Three to six bosons with gravity and a Gaussian force in two dimensions: energy bounds

N bosons move in the two-dimensional continuum at zero total momentum, with H = Σpᵢ²/2m + Σv(rᵢⱼ) and
v(r) = −1/r + exp(−r²).
Units are ħ = m = 1. Bound the ground-state energy E for N = 3 to 6, and decide which clusters are stable.

Bounds and ranges are rounded outwards (lower ends down, upper ends up), with pair levels rounded down, and ⟨h⟩ and its terms up. Percentages come from the printed numbers, and those after ≤ are rounded up.

Pair bounds. E is at least the number of pairs times the lowest level of h = −a∇² + v. Dropping each pair's overall motion gives a = 1/(N − 1); the Hall–Post identity Σ(pᵢ − pⱼ)² = NΣpᵢ² − (Σpᵢ)² drops nothing and gives a = 2/N. From above, exp(−Σrᵢⱼ²/2Ns) gives each pair ⟨h⟩ = a/2s − √(π/2)/√s + 1/(1 + 2s). Percentages are gaps to the best upper bound, relative to its size.

N = 3. With a = 0.5, E ≥ 3 × (−1.268) = −3.804 (59%); with a ≈ 0.6667, E ≥ 3 × (−0.891) = −2.673 (12%, 0.02 s). At s = 0.582, E ≤ 3 × (0.5728 − 1.1807) = −1.8237; a function of Σrᵢⱼ² reaches −2.1996.

N = 4. With a ≈ 0.3333, E ≥ 6 × (−2.15) = −12.90 (101%); with a = 0.5, E ≥ 6 × (−1.27) = −7.62 (19%, 0.02 s). At s = 0.227, E ≤ 6 × (1.102 − 1.942) = −5.040; a function of Σrᵢⱼ² reaches −5.850.

N = 5. With a = 0.25, E ≥ 10 × (−3.09) = −30.90 (122%); with a = 0.4, E ≥ 10 × (−1.69) = −16.90 (22%, 0.02 s). At s = 0.123, E ≤ 10 × (1.627 − 2.771) = −11.440; a function of Σrᵢⱼ² reaches −12.742.

N = 6. With a = 0.2, E ≥ 15 × (−4.06) = −60.90 (133%); with a ≈ 0.3333, E ≥ 15 × (−2.15) = −32.25 (23%, 0.02 s). At s = 0.0788, E ≤ 15 × (2.116 − 3.600) = −22.260; a function of Σrᵢⱼ² reaches −24.140.

Upper bounds from sums of K Gaussians exp(−Σcᵢⱼrᵢⱼ²), symmetrized as needed:
system | K | E ≤ | gap to the best lower bound | time
N = 3 | 1 | −1.824 | 35% | 0.03 s
N = 3 | 4 | −2.376 | 12% | 0.2 s
N = 3 | 12 | −2.396 | 12% | 0.3 s
N = 3 | 32 | −2.397 | 12% | 2.2 s
N = 4 | 1 | −5.048 | 40% | 0.02 s
N = 4 | 4 | −6.382 | 19% | 0.3 s
N = 4 | 10 | −6.419 | 19% | 1.8 s
N = 4 | 24 | −6.423 | 19% | 9.3 s
N = 5 | 1 | −11.45 | 39% | 0.03 s
N = 5 | 2 | −13.67 | 23% | 0.5 s
N = 5 | 6 | −13.88 | 22% | 5.2 s
N = 5 | 14 | −13.90 | 22% | 35 s
N = 6 | 1 | −22.28 | 38% | 0.2 s
N = 6 | 2 | −25.83 | 25% | 8.5 s
N = 6 | 4 | −26.07 | 24% | 25 s
N = 6 | 7 | −26.13 | 23% | 116 s
Temple's inequality is not used, as it needs ⟨H²⟩, which for this potential and these states diverges.

Uncertified moments, in h's lowest level / in the last trial state:
N | ⟨T⟩ | rms r | R: probability of r < R
3 | 3.123 / 2.730 | 1.072 / 1.061 | 0.21: 0.100 / 0.081; 0.7: 0.499 / 0.470; 2.1: 0.948 / 0.956
4 | 9.676 / 8.306 | 0.7373 / 0.7069 | 0.15: 0.104 / 0.079; 0.48: 0.501 / 0.467; 1.5: 0.955 / 0.970
5 | 21.94 / 18.87 | 0.5537 / 0.5201 | 0.11: 0.096 / 0.070; 0.36: 0.495 / 0.459; 1.1: 0.952 / 0.973
6 | 41.40 / 35.52 | 0.4431 / 0.4133 | 0.092: 0.100 / 0.071; 0.29: 0.493 / 0.455; 0.87: 0.950 / 0.974
Dividing ⟨h⟩'s excess by h's even-parity gap bounds the chance that a pair is outside that level: (−0.7990 + 0.891)/0.745 ≤ 13% for N = 3, (−1.070 + 1.27)/1.07 ≤ 19% for N = 4, (−1.390 + 1.69)/1.45 ≤ 21% for N = 5 and (−1.742 + 2.15)/1.87 ≤ 22% for N = 6.

Results. Two particles have energy in [−0.57733, −0.57732]. For N = 3, −2.673 ≤ E ≤ −2.397: it is 1.81 to 2.10 below its lowest break-up threshold. For N = 4, −7.62 ≤ E ≤ −6.423: it is 3.7 to 5.3 below its lowest break-up threshold. For N = 5, −16.90 ≤ E ≤ −13.90: it is 6.2 to 10.5 below its lowest break-up threshold. For N = 6, −32.25 ≤ E ≤ −26.13: it is 9.2 to 18.4 below its lowest break-up threshold.